CH₂⁷⁺ as an isosceles triangle with an apex of 120°: a lower bound from the local energy of a combination of Slater functions

An electron moves around these fixed nuclei, with positions (x, y, z) in bohr:
  1: charge 6 at (−0.002, 0, 0)
  2: charge 1 at (0.248, 0.433, 0)
  3: charge 1 at (0.248, −0.433, 0)
E is the ground-state energy. In atomic units, without the constant repulsion between the nuclei, H = −∇²/2 + V, where V is the sum over the nuclei of −(charge)/(distance from the nucleus). Write Δ for ∇².
A variational calculation with many Gaussians gives E ≈ −21.994 (computed). The task is to prove a lower bound without a basis set.

Terms that are alike share a coefficient, and are written as sums:
  Σ is over all the nuclei
  Σ_A is over nucleus 1
  Σ_B is over nuclei 2 and 3
  Σ_K is over the pairs (1, 2) and (1, 3), 0.50 apart
  Σ_L is over the pair (2, 3), 0.87 apart
  Σ_T is over the triple (1, 2, 3)
Inside a sum, a, b and d are the electron's distances from the first, second and third nucleus. So |∇a| = 1 and Δa = 2/a, and c = ∇a·∇b is the cosine of the angle between the directions to the two nuclei. Also r² = x² + y² + z².

For a positive function P, which may have cusps but no kink across a surface, the local energy of φ = P is
  W = Hφ/φ = V − ΔP/(2P).
For any state ψ, integration by parts gives ⟨ψ|H − W|ψ⟩ = ∫|∇ψ − ψ∇φ/φ|²/2 ≥ 0, so E ≥ inf W (Barta's inequality). If P is a linear combination of fixed functions, W ≥ a given bound is one linear constraint on the coefficients for each point, so the best bound comes from linear programs, and needs no integrals. Only a few constraints are active. Adding a multiple of f to P changes W at the rate ((V − W)f − Δf/2)/P. The sum of these rates, weighted by the active constraints' Lagrange multipliers, is the rate at which the best bound starts to change, so it gives the coefficient's sign. The exception is an f that outgrows P far away, as a negative coefficient would then make P negative. Limits are for ε → 0⁺. Where W diverges, the constraint is that its leading coefficient is not negative, and the rates are those of that coefficient. The rates use the printed coefficients. Multipliers and optimized values are only computed. The multipliers add up to 1, apart from those where W diverges, and negligible ones are left out. “Proved” means that P > 0 and W ≥ the bound were verified for all configurations by interval arithmetic on boxes, with 1/r as a coordinate far away, and with each pole bounded through its coefficient. Proved bounds are rounded down, and the gaps and their percentages come from the bounds and E as printed.

Far away, W tends to −k²/2 if P falls off as exp(−kr), so the bound can only approach E if k ≤ √(−2E) ≈ 6.63. Start with equal orbitals on all the nuclei, P = Σ(exp(−6.2a)). At a nucleus, W has a pole with coefficient 6.2/P minus the charge. For one nucleus of each kind:
  nucleus 1: P ≈ 1.090, coefficient −0.312
  nucleus 2: P ≈ 1.050, coefficient 4.905
A negative pole leaves W unbounded below, so this gives no bound.

Each new term comes from a scan of simple ones, with exponents and constants sized from the variational calculation. Every candidate in turn is added, with all the coefficients roughly optimized, and is set aside if that fails or makes them very large. One of the rest is picked by how close its bound comes to the computed E, with a penalty for a long formula. The other candidates shown are sampled afterwards, favouring those that gain, but leaving out any that beat it or nearly tie. Pairs of the candidates shown are tried too, though some may be skipped. A pair is kept only if it looks clearly better than those tried that include the term picked and have no tiny coefficient. The search also tries dropping a term that it added earlier. These tries are reported only when they are adopted.

Round 1. About 80 candidates are tried for a term βf, including these:
  f = Σ_A(a² exp(−10a)), Δf = Σ_A((6 − 60a + 100a²) exp(−10a)).
  f = Σ_B(exp(−6.2a)), Δf = Σ_B((38.44 − 12.4/a) exp(−6.2a)).
  f = Σ_K(ab exp(−5a − 5b)), Δf = Σ_K((2a/b + 2b/a − 10a(2 + c) − 10b(2 + c) + 2c + 50ab(1 + c)) exp(−5a − 5b)).
  f = Σ_L(exp(−3.1a − 6.2b) + exp(−6.2a − 3.1b)), Δf = Σ_L((−6.2/a − 12.4/b + 9.61(5 + 4c)) exp(−3.1a − 6.2b) + (−12.4/a − 6.2/b + 9.61(5 + 4c)) exp(−6.2a − 3.1b)).
  f = exp(−10√(0.1 + r²)), Δf = (100r²/(0.1 + r²) + 10r²/((0.1 + r²)√(0.1 + r²)) − 30/√(0.1 + r²)) exp(−10√(0.1 + r²)).
With all the coefficients optimized again:
  f | best β | bound
  Σ_A(a² exp(−10a)) | no bound
  Σ_B(exp(−6.2a)) | −0.92 | −24.1
  Σ_K(ab exp(−5a − 5b)) | −4.2 | −29.1
  Σ_L(exp(−3.1a − 6.2b) + exp(−6.2a − 3.1b)) | −3.0 | −36.7
  exp(−10√(0.1 + r²)) | −1.3 | −30.7
Keep Σ_B(exp(−6.2a)), so that P = Σ(exp(−6.2a)) + β Σ_B(exp(−6.2a)).
With β = −0.9, E ≥ −24.1 is proved, which leaves a gap of 2.1 to the computed E.
At the optimum, the active constraint is:
  (1) (0.157, 0.205, 0), 0.25 from nucleus 2: multiplier 1

Round 2. About 80 candidates are tried for a term γf, including these:
  f = Σ_K(exp(−4.96a − 1.24b)), Δf = Σ_K((−9.92/a − 2.48/b + 1.5376(17 + 8c)) exp(−4.96a − 1.24b)).
  f = Σ_B(a² exp(−10a)), Δf = Σ_B((6 − 60a + 100a²) exp(−10a)).
  f = Σ_K(exp(−3.1a − 3.1b)), Δf = Σ_K((−6.2/a − 6.2/b + 19.22(1 + c)) exp(−3.1a − 3.1b)).
  f = Σ_T((a + b + d) exp(−2.1a − 2.1b − 2.1d)).
With all the coefficients optimized again:
  f | rate at (1) | best γ | bound
  Σ_K(exp(−4.96a − 1.24b)) | 11 | 0.16 | −22.66
  Σ_B(a² exp(−10a)) | 0.36 | 1.9 | −23.50
  Σ_K(exp(−3.1a − 3.1b)) | 17 | 0.13 | −22.55
  Σ_T((a + b + d) exp(−2.1a − 2.1b − 2.1d)) | 3.1 | 0.28 | −23.28
Keep Σ_K(exp(−3.1a − 3.1b)), so that P = Σ(exp(−6.2a)) + β Σ_B(exp(−6.2a)) + γ Σ_K(exp(−3.1a − 3.1b)).
With γ = 0.13 and β = −1.002, E ≥ −22.56 is proved, which leaves a gap of 0.57.
At the optimum, the active constraints are:
  (1) (0.157, 0, 0), 0.16 from nucleus 1: multiplier 1
  (2) (0.248 + ε, 0.433, 0), on nucleus 2: the coefficient of 1/ε in W, multiplier 0.11

Round 3. So far k = 6.2. Try other values in P = Σ(exp(−ka)) + β Σ_B(exp(−ka)) + γ Σ_K(exp(−0.5ka − 0.5kb)), optimizing the coefficients for each:
  k = 4.7: −41.80
  k = 5.3: −34.43
  k = 5.7: −28.92
  k = 6.2: −22.55
  k = 6.6: −23.20
So k stays at 6.2.

Round 4. About 80 candidates are tried for a term δf, including these:
  f = x exp(−6.2√(0.1 + r²))/(0.1 + r²), Δf = (−31x/((0.1 + r²)√(0.1 + r²)) − 10x/(0.1 + r²)² + 38.44r²x/(0.1 + r²)² + 31r²x/((0.1 + r²)²√(0.1 + r²)) + 8r²x/(0.1 + r²)³) exp(−6.2√(0.1 + r²)).
  f = exp(−6.2√(0.05 + r²)), Δf = (38.44r²/(0.05 + r²) + 6.2r²/((0.05 + r²)√(0.05 + r²)) − 18.6/√(0.05 + r²)) exp(−6.2√(0.05 + r²)).
  f = x² exp(−6.2√(0.05 + r²))/(0.05 + r²), Δf = (2/(0.05 + r²) − 43.4x²/((0.05 + r²)√(0.05 + r²)) − 14x²/(0.05 + r²)² + 38.44r²x²/(0.05 + r²)² + 31r²x²/((0.05 + r²)²√(0.05 + r²)) + 8r²x²/(0.05 + r²)³) exp(−6.2√(0.05 + r²)).
  f = Σ_L(ab exp(−3.1a − 3.1b)), Δf = Σ_L((2a/b + 2b/a − 6.2a(2 + c) − 6.2b(2 + c) + 2c + 19.22ab(1 + c)) exp(−3.1a − 3.1b)). It outgrows P far away, so δ ≥ 0.
  f = Σ_T(exp(−2.1a − 2.1b − 2.1d)).
  f = x² exp(−6.2√(0.1 + r²))/(0.1 + r²), Δf = (2/(0.1 + r²) − 43.4x²/((0.1 + r²)√(0.1 + r²)) − 14x²/(0.1 + r²)² + 38.44r²x²/(0.1 + r²)² + 31r²x²/((0.1 + r²)²√(0.1 + r²)) + 8r²x²/(0.1 + r²)³) exp(−6.2√(0.1 + r²)).
With all the coefficients optimized again:
  f | rates at (1), (2) | weighted sum | best δ | bound
  x exp(−6.2√(0.1 + r²))/(0.1 + r²) | 16, −0.25 | 16 | 0.019 | −22.25
  exp(−6.2√(0.05 + r²)) | 1.9, −0.47 | 1.8 | 0.053 | −22.47
  x² exp(−6.2√(0.05 + r²))/(0.05 + r²) | 10, −0.096 | 10 | 0.017 | −22.42
  Σ_L(ab exp(−3.1a − 3.1b)) | −0.33, −0.81 | −0.42 | no gain (meaning under about 1% of what is left to gain)
  Σ_T(exp(−2.1a − 2.1b − 2.1d)) | 0.60, 0.85 | 0.69 | 0.15 | −22.46
  x² exp(−6.2√(0.1 + r²))/(0.1 + r²) | 2.1, −0.063 | 2.1 | 0.055 | −22.46
Keep x exp(−6.2√(0.1 + r²))/(0.1 + r²), so that P = Σ(exp(−6.2a)) + β Σ_B(exp(−6.2a)) + γ Σ_K(exp(−3.1a − 3.1b)) + δx exp(−6.2√(0.1 + r²))/(0.1 + r²).
With δ = 0.0193, γ = 0.11 and β = −1, E ≥ −22.27 is proved, which leaves a gap of 0.28.
At the optimum, the active constraints are:
  (1) (−0.06, 0.17, 0), 0.18 from nucleus 1: multiplier 0.74
  (2) (0.18, 0, 0), 0.18 from nucleus 1: multiplier 0.26
  (3) (0.248 + ε, 0.433, 0), on nucleus 2: the coefficient of 1/ε in W, multiplier 0.08

Round 5. About 80 candidates are tried for a term ηf, including these:
  f = Σ_T(exp(−2.1a − 2.1b − 2.1d)).
  f = Σ_K((b − a) exp(−6.2b)), Δf = Σ_K((−2/a + 2/b − 12.4(b − a)/b + 12.4(c − 1) + 38.44(b − a)) exp(−6.2b)).
  f = Σ_L(exp(−6.2b)/(0.5 + a) + exp(−6.2a)/(0.5 + b)), Δf = Σ_L((−12.4/(a(0.5 + b)) + 38.44/(0.5 + b) − 2/(b(0.5 + b)²) + 12.4c/(0.5 + b)² + 2/(0.5 + b)³) exp(−6.2a) + (−12.4/(b(0.5 + a)) + 38.44/(0.5 + a) − 2/(a(0.5 + a)²) + 12.4c/(0.5 + a)² + 2/(0.5 + a)³) exp(−6.2b)).
  f = Σ_K(exp(−4.96a − 1.24b)).
  f = exp(−10√(0.1 + r²)).
With all the coefficients optimized again:
  f | rates at (1), (2), (3) | weighted sum | best η | bound
  Σ_T(exp(−2.1a − 2.1b − 2.1d)) | −0.689, 1.45, 0.865 | −0.064 | no gain
  Σ_K((b − a) exp(−6.2b)) | 1.3, 1.9, −51 | −2.6 | −0.026 | −22.213
  Σ_L(exp(−6.2b)/(0.5 + a) + exp(−6.2a)/(0.5 + b)) | −4.4, −5.0, 54 | −0.24 | no gain
  Σ_K(exp(−4.96a − 1.24b)) | 0.95, 3.5, −0.17 | 1.6 | 0.068 | −22.187
  exp(−10√(0.1 + r²)) | 0.78, 0.76, −0.040 | 0.77 | 0.18 | −22.153
Keep exp(−10√(0.1 + r²)), so that P = Σ(exp(−6.2a)) + β Σ_B(exp(−6.2a)) + γ Σ_K(exp(−3.1a − 3.1b)) + δx exp(−6.2√(0.1 + r²))/(0.1 + r²) + η exp(−10√(0.1 + r²)).
With η = 0.2, δ = 0.0266, γ = 0.098 and β = −0.999, E ≥ −22.157 is proved, which leaves a gap of 0.16.

In all, P = Σ(exp(−6.2a)) − 0.999 Σ_B(exp(−6.2a)) + 0.098 Σ_K(exp(−3.1a − 3.1b)) + 0.0266x exp(−6.2√(0.1 + r²))/(0.1 + r²) + 0.2 exp(−10√(0.1 + r²))
gives E ≥ −22.157. The gap is 0.74% of the binding energy, −E.